The mean square radius and inner probability of a quark pair in the Cornell potential, for l = 0

One particle moves in the 3D continuum with H = −½∇² + V, where V = −1/(2r) + r. Its lowest state with angular momentum l = 0 is ψ, with energy E₀. Enclose the mean square radius ⟨r²⟩ and the inner probability P that r < 3/2, using trial functions that are exp(−κr) times a polynomial of n terms. Bounds are rounded outwards. Widths are taken from the printed bounds; other table entries, intermediate steps and diagnostics use unrounded values.

The bound τ is rounded up, except where it multiplies another number. The table's energies E are rounded up too.

As r is convex in 1/r, it lies above its tangent at r = 3/2, 3 − 9/(4r). So V ≥ 3 − 11/(4r), and the second l = 0 level is at least β = 3 − (11/4)²/8 = 263/128 ≈ 2.054.

Take the radial trial function φ = (1 + 2r)g, with g = exp(−2r). Averages over the density g²r² are [rᵏ] = (k + 2)!/(2×4ᵏ). Hφ = hg, with h = −1/(2r) + 5 − 3r + 2r². The squared norm is 1 + 3 + 3 = 7, while [(1 + 2r)h] = −1 + 4 + 21/4 − 3 + 15/4 = 9 and [h²] = 2 − 10 + 28 − 24 + 87/4 − 45/4 + 45/8 = 97/8 = 12.125. So E ≈ 1.2857, which before rounding leaves the variance σ² ≈ 0.079082. By Temple and Eckart, φ's angle to ψ has tan θ ≤ τ = σ/(β − E) = 0.28121/0.76897 ≈ 0.366.

A small angle alone does not bound an unbounded A. But expanding ⟨ψ|A|φ⟩ about either state shows that their means differ by at most τ(Δ + Δ_ψ), where Δ and Δ_ψ are the standard deviations of A in φ and ψ. For A = r², φ has ⟨A⟩ = 81/56 ≈ 1.446 and ⟨A²⟩ = 495/112, so Δ = 1.526. The gap limits ψ's spread: Aψ's excited part has the energy ½⟨A′²⟩, so Δ_ψ² ≤ ⟨A′²⟩/(2(β − E)) = 2.601⟨r²⟩. The unknown X = ⟨r²⟩ then obeys X ≤ 2.004 + 0.5898√X, so X ≤ 3.032. From below, A ≥ 0 is enough (Weinhold): ⟨A⟩ ≥ ⟨ψ|A|φ⟩²/1.446 ≥ (1.446 − 0.3657×1.526)²/(1.446(1 + τ²)) ≈ 0.4814.

In φ, P = 1 − 79 exp(−6) ≈ 0.8042 = sin²(1.112). A projector's angle changes by at most θ ≤ 0.3506, so P lies in [0.476, 0.989].

Each row takes the round κ with the least τ, in a range set by a numerical estimate of ⟨r⟩, with round coefficients up to n = 2 and Ritz vectors beyond, all evaluated in exact rationals. The times leave out the search:
n | κ | ms | E | σ | τ | ⟨r²⟩ in φ | in ψ | P in φ | in ψ
1 | 6/5 | 0.4 | 1.37000 | 0.726 | 1.06 | 2.083 | [0.0, 10.8] | 0.6973 | [0.02, 1.00]
2 | 2 | 0.7 | 1.28572 | 0.281 | 0.366 | 1.446 | [0.48, 3.04] | 0.8042 | [0.476, 0.989]
3 | 5/2 | 1 | 1.27950 | 0.106 | 0.137 | 1.416 | [1.04, 1.91] | 0.8098 | [0.693, 0.904]
4 | 2 | 2 | 1.27880 | 0.0402 | 0.0519 | 1.396 | [1.25, 1.57] | 0.8109 | [0.768, 0.850]
6 | 9/4 | 3 | 1.27846 | 0.0142 | 0.0183 | 1.388 | [1.33, 1.45] | 0.8135 | [0.799, 0.828]
8 | 7/2 | 4 | 1.27846 | 0.00114 | 0.00147 | 1.3877 | [1.3838, 1.3925] | 0.8134 | [0.8122, 0.8146]
12 | 3 | 8 | 1.27846 | 1.08×10⁻⁵ | 1.40×10⁻⁵ | 1.387739 | [1.387702, 1.387784] | 0.813396 | [0.813385, 0.813407]

The last intervals are 0.0059% and 0.0027% of their middles wide. Finite differences (uncertified) give ⟨r²⟩ = 1.388 and P = 0.8134, and the rest of the spectrum from 2.86, so β keeps 49% of the gap. The worked φ's true tan θ is 0.049, against 0.37. For ⟨r²⟩, the true Δ_ψ is 1.31, against the last row's bound of 1.90.